Bose–Bose mixture on the two-leg ladder at filling 1/2 + 1/2

Each site of the infinite two-leg ladder holds any number of bosons a and b, with n = n_a + n_b. A site has 2 leg bonds and 1 rung bond.
H = −Σ_leg K_ij − 2 Σ_rung K_ij + Σ u_i, with K_ij = a_i†a_j + b_i†b_j + h.c. and u = 2n_a(n_a − 1) + 4n_b(n_b − 1) − n_a n_b.
Bound e, the lowest energy per site at mean density ⟨n_a⟩ = 1/2 and ⟨n_b⟩ = 1/2.

Bounds and percentage ranges are rounded outwards (lower ends down, upper ends up). Gaps and other percentages come from the printed numbers.

Anderson's bound writes H as a sum of overlapping cluster Hamiltonians h, each at least its lowest level. A chemical potential handles the density: replacing u by v = u + 3n_a + 2n_b shifts e by 2.5. Each h conserves N = Σ n, so small N can be diagonalized (levels at or near the minimum are rounded down, to certified floors). For the tail of large N, h is bounded by a sum of one-site floors, since ±K_ij ≤ n_i + n_j, and minimizing over the composition gives u ≥ (31/28)n² − 2n_a − 4n_b. Of the coefficients of n_a and n_b, the lower is used for n.
A leg bond has h = −K₁₂ + ¼(v₁ + v₂). On |a, b⟩, |ab, 0⟩ (symmetrized) it is [5/4, −2; −2, 1]. For N = 0…5 the lowest levels, with their (N_a, N_b), are 0, −0.5 (0, 1), −0.879 (1, 1), −0.817 (2, 1), −0.802 (2, 2), −0.387 (3, 2), and none is below 0.507 from there to N = 10. For whole n the floor is (31/112)n² − 1.5n ≥ 2n − 309/28 on each end, so h ≥ 2N − 309/14, which is at least −0.0715 from N = 11 on.
A rung bond has 2 times the h of a leg bond.
So e ≥ −2.5 − 0.879 + 1/2 × (−1.758) ≥ −4.258.

Trial states bound e from above. The best Gutzwiller product of one-site states that was found has probabilities P(0), P(1), … ≈ 0.317, 0.419, 0.215, 0.044, 0.005, <0.001, … with |⟨a⟩| = 0.69 and |⟨b⟩| = 0.66. From its unrounded amplitudes, on-site energy 0.287 and hopping −3.646 give e ≤ −3.359. Products of clusters of 2 sites, holding all the rung bonds, give −3.429. Matrix-product states of bond dimension 2, 4 and 8 give −3.455, −3.508 and −3.528.

In the table, a cluster's bonds first have equal weights within a class, each with its share of its ends. Then each u, n_a, n_b and bond gets its own weight. The chemical potential is optimized for every entry. Sectors up to the listed N (lower for a row's smaller clusters) are certified one by one, on symmetric states, which hold the lowest level by Perron–Frobenius. Gaps from the reweighted bounds to −3.528 are relative to T = 3.68, the size of the hopping energy in the matrix-product state.
clusters | sites | N ≤ | states in the largest sector | e ≥ (equal) | e ≥ (reweighted) | gap | seconds
bonds | 2, 2 | 18 | 50 | −4.258 | −4.258 | 20% | 1
pairs of adjacent bonds of one class + rung bonds | 3, 2 | 17 | 1250 | −4.046 | −3.955 | 12% | 6

Once averaged over the lattice's symmetries, a state has the same ⟨n⟩, ⟨u⟩ and ⟨K⟩ throughout each class, and reweighting exploits that. The optimum of the equally weighted pairs of adjacent bonds of one class + rung bonds has these uncertified averages:
part | averages | its best share of the class's u or K
α: 1 site of degree 2 | ⟨n⟩ = 1.02, ⟨u⟩ = 0.03 | 0.57
β: 2 sites of degree 1 | ⟨n⟩ = 0.98, ⟨u⟩ = −0.02 | 0.43
2 leg bonds α–β | ⟨K⟩ = 1.92 | 1.00
γ: 2 sites of degree 1 | ⟨n⟩ = 1.00, ⟨u⟩ = −0.27 | <0.01
1 rung bond γ–γ | ⟨K⟩ = 2.00 | 1.00
After reweighting, ⟨u⟩ = −0.25 to −0.14 on sites, ⟨K⟩ = 1.81 on leg bonds and ⟨K⟩ = 2.00 on rung bonds. Leaving the weights of n or of u unoptimized gives −3.996 or −4.046. With all weights free, also making equivalent sites agree on every P(n) up to n = 4 gives −3.936. Thus −3.936 ≤ e ≤ −3.528, and the Gutzwiller bound is too high by 4.5% to 16% of T.

With the hopping scaled by s, using reweighted bonds:
s | e ≥ | Gutzwiller e ≤
1/4 | −1.281 | −0.876
1/2 | −2.266 | −1.621
3/4 | −3.261 | −2.464
5/4 | −5.257 | −4.282
3/2 | −6.256 | −5.224
2 | −8.254 | −7.142
As e is concave in s, the true hopping energy at s = 1 is at least (−8.254 + 3.528)/1 = −4.726 and at most (−3.528 + 1.281)/0.75 = −2.996.